A particle in a convex pentagon

The vertices are A(0, 0), B(2, 0), C(5, 2), D(4, 2) and E(0, 1). Bound the lowest eigenvalue λ of the continuum −∇² with hard walls.

Bounds are rounded outwards (lower ones down, upper ones up), and mean energies are rounded up. Gaps and errors come from the printed bounds.

Each side has a linear function d that vanishes on it, and a point's distance from it is d/|∇d|.

side | function | length | value at (1, 1/2) | length/distance
AB | d₁ = y | 2 | 1/2 | 4
BC | d₂ = 3y + 4 − 2x | √13 | 7/2 | 26/7
CD | d₃ = 2 − y | 1 | 3/2 | 2/3
DE | d₄ = x + 4 − 4y | √17 | 3 | 17/3
EA | d₅ = x | 1 | 1 | 1

The area is S = 5, the perimeter P = 11.729, and the last column adds up to Q = 15.048. As 5d₁ + d₂ + 2d₄ = 12, the inradius is R ≤ 12/(5 + √13 + 2√17) ≤ 0.7121. With j = 2.4048255… the first zero of J₀, the classical inequalities for convex regions give:

name | inequality | bound
Hersch | λ ≥ (π/2R)² | 4.865
Makai | λ ≥ (πP/4S)² | 3.394
Faber–Krahn | λ ≥ πj²/S | 3.633
Pólya–Szegő | λ ≤ j²Q/2S | 8.703
Pólya | λ ≤ (πP/2S)² | 13.58

Next, |∇ψ|² = (∂yψ)² + (∂xψ)². The longest chords in these directions are (3/2)×(0, 1) (between B and (2, 3/2)) and (7/2)×(1, 0) (between E and (7/2, 1)). On a chord t×v, the squared derivative along v costs at least π²/t², so λ ≥ π²(4/9 + 4/49) ≥ 5.192.

Barta's bound is the infimum of −∇²φ/φ for a positive φ. With φ = d₁^0.5 d₂^0.45 d₄^0.85 d₅^0.35 that ratio is

0.25/d₁² + 3.2175/d₂² + 2.1675/d₄² + 0.2275/d₅² − 1.35/(d₁d₂) + 3.4/(d₁d₄) + 10.71/(d₂d₄) + 0.63/(d₂d₅) − 0.595/(d₄d₅).

Exact Bernstein coefficients on 20 triangles show it to be at least 3.62. At (1.7, 0.7), where d = (0.7, 2.7, 1.3, 2.9, 1.7), it is 3.633. This bound is below Hersch's.

Crouzeix–Raviart elements prove λ₂ ≥ 10.0, so Temple's bound is mean − variance/(10.0 − mean). The trial states are d₁d₂d₃d₄d₅ times a polynomial. The mean energy and variance below belong to the polynomial that is best for Temple, and Rayleigh's upper bound has its own.

degree | terms | mean | variance | Temple | Rayleigh | gap/Rayleigh | time
0 | 1 | 7.907 | 37.5 | no bound | 7.907 | – | 7 ms
1 | 3 | 7.018 | 8.666 | 4.111 | 6.975 | 41% | 9 ms
2 | 6 | 7.0714 | 7.314 | 4.573 | 6.898 | 34% | 10 ms
4 | 15 | 6.967 | 5.035 | 5.306 | 6.767 | 22% | 20 ms
6 | 28 | 7.163 | 4.31 | 5.643 | 6.744 | 16% | 30 ms
8 | 45 | 7.344 | 3.95 | 5.856 | 6.7385 | 13% | 50 ms

Lehmann–Goerisch with 696 quintic finite-element functions gives 6.735029 ≤ λ ≤ 6.735041. Measured from the latter, Temple's error at degree 8 is about 250 times Rayleigh's. At D, with 166.0°, ψ grows as r^1.08, but these polynomials as r².